Ground state of 7 logarithmic charges on the real line beside 1 fixed charge

7 classical unit charges move on the real line, with the pair energy −ln|x − x′|. Each also has the energy U(x) = x²/2 − 2x − 5 ln|x|, from a displaced harmonic trap and a charge 5 fixed at 0. Find the lowest energy E₀, and how many charges lie on each side of 0.

Bounds, including the cost of any other n, are rounded outwards (lower ones down, upper ones up). Gaps come from the printed bounds.

With the order fixed, and the number n of charges left of 0, every term is convex, so the energy lies above its tangent plane and a stationary point is that sector's minimum. Following Stieltjes, let y = Π(x − x_i). The force on x_i from the other mobile charges is y″/(2y′), and must equal U′ = x − 2 − 5/x. So xy″ + (−2x² + 4x + 10)y′ vanishes at all 7 zeros of y, and is a multiple of y. The leading power fixes the factor as −14x + λ, with λ still free.

Moving −14xy to the left leaves a tridiagonal eigenvalue problem for λ:
1 ↦ 14x
x ↦ 12x² + 4x + 10
x² ↦ 10x³ + 8x² + 22x
x³ ↦ 8x⁴ + 12x³ + 36x²
x⁴ ↦ 6x⁵ + 16x⁴ + 52x³
x⁵ ↦ 4x⁶ + 20x⁵ + 70x⁴
x⁶ ↦ 2x⁷ + 24x⁶ + 90x⁵
x⁷ ↦ 28x⁷ + 112x⁶
The leading minors of λ minus this matrix, by the three-term recursion, are
λ
λ² − 4λ − 140
λ³ − 12λ² − 372λ + 1120
λ⁴ − 24λ³ − 588λ² + 7024λ + 36960
λ⁵ − 40λ⁴ − 620λ³ + 21424λ² + 79328λ − 1057280
λ⁶ − 60λ⁵ − 240λ⁴ + 43904λ³ − 102192λ² − 5593920λ + 5622400
λ⁷ − 84λ⁶ + 840λ⁵ + 64064λ⁴ − 932688λ³ − 10853952λ² + 111318400λ + 245683200
λ⁸ − 112λ⁷ + 2968λ⁶ + 53984λ⁵ − 2672720λ⁴ + 5426816λ³ + 438120064λ² − 1618193920λ − 8138547200

The last has 8 real roots. Each gives a y with a different n, as isolating its zeros in interval arithmetic shows, so every sector is covered. Σx and E use the unrounded zeros.
λ | Σx | zeros | n | E, at least
−23.024 | 25.512 | 1.576, 2.26, 2.918, 3.581, 4.271, 5.017, 5.89 | 0 | −49.5465
−13.08 | 20.54 | −1.847, 1.865, 2.61, 3.323, 4.048, 4.822, 5.719 | 1 | −49.596306
−2.924 | 15.462 | −2.252, −1.401, 2.197, 3.007, 3.786, 4.598, 5.527 | 2 | −46.1238
7.551 | 10.224 | −2.558, −1.776, −1.114, 2.574, 3.46, 4.333, 5.304 | 3 | −39.2382
18.424 | 4.788 | −2.818, −2.07, −1.457, −0.91, 3.008, 3.998, 5.037 | 4 | −28.9237
29.741 | −0.87 | −3.049, −2.325, −1.736, −1.222, −0.758, 3.524, 4.697 | 5 | −15.0866
41.525 | −6.763 | −3.261, −2.555, −1.982, −1.485, −1.043, −0.643, 4.205 | 6 | 2.4378
53.786 | −12.893 | −3.459, −2.766, −2.205, −1.719, −1.288, −0.902, −0.553 | 7 | 23.9216
Each sector attains its E, so −49.596306 ≤ E₀ ≤ −49.596305, with n = 1. Any other n costs at least 0.049 more. For n = 1, y ≈ x⁷ − 20.54x⁶ + 162.4x⁵ − 587.3x⁴ + 713.7x³ + 1264x² − 4361x + 3334.

Cluster bounds, for comparison. Averaging over all subsets of m charges, E is 42/(m(m − 1)) times the mean energy of a subset in the weaker field tU, with t = (m − 1)/6. The same equation gives a subset's minimum. The last column is the gap per pair, relative to the unit coupling.
m | t | best positions | minimum | factor | lower bound | gap
2 | 1/6 | 2.194, 5.071 | −2.94208 | 21 | −61.784 | 58%
3 | 1/3 | 1.925, 3.578, 5.416 | −8.03248 | 7 | −56.228 | 32%
4 | 1/2 | 1.782, 2.974, 4.207, 5.605 | −15.26872 | 7/2 | −53.441 | 18%
5 | 2/3 | 1.69, 2.636, 3.58, 4.58, 5.73 | −24.61418 | 21/10 | −51.690 | 10%
6 | 5/6 | 1.625, 2.416, 3.189, 3.982, 4.832, 5.82 | −36.04539 | 7/5 | −50.464 | 4.1%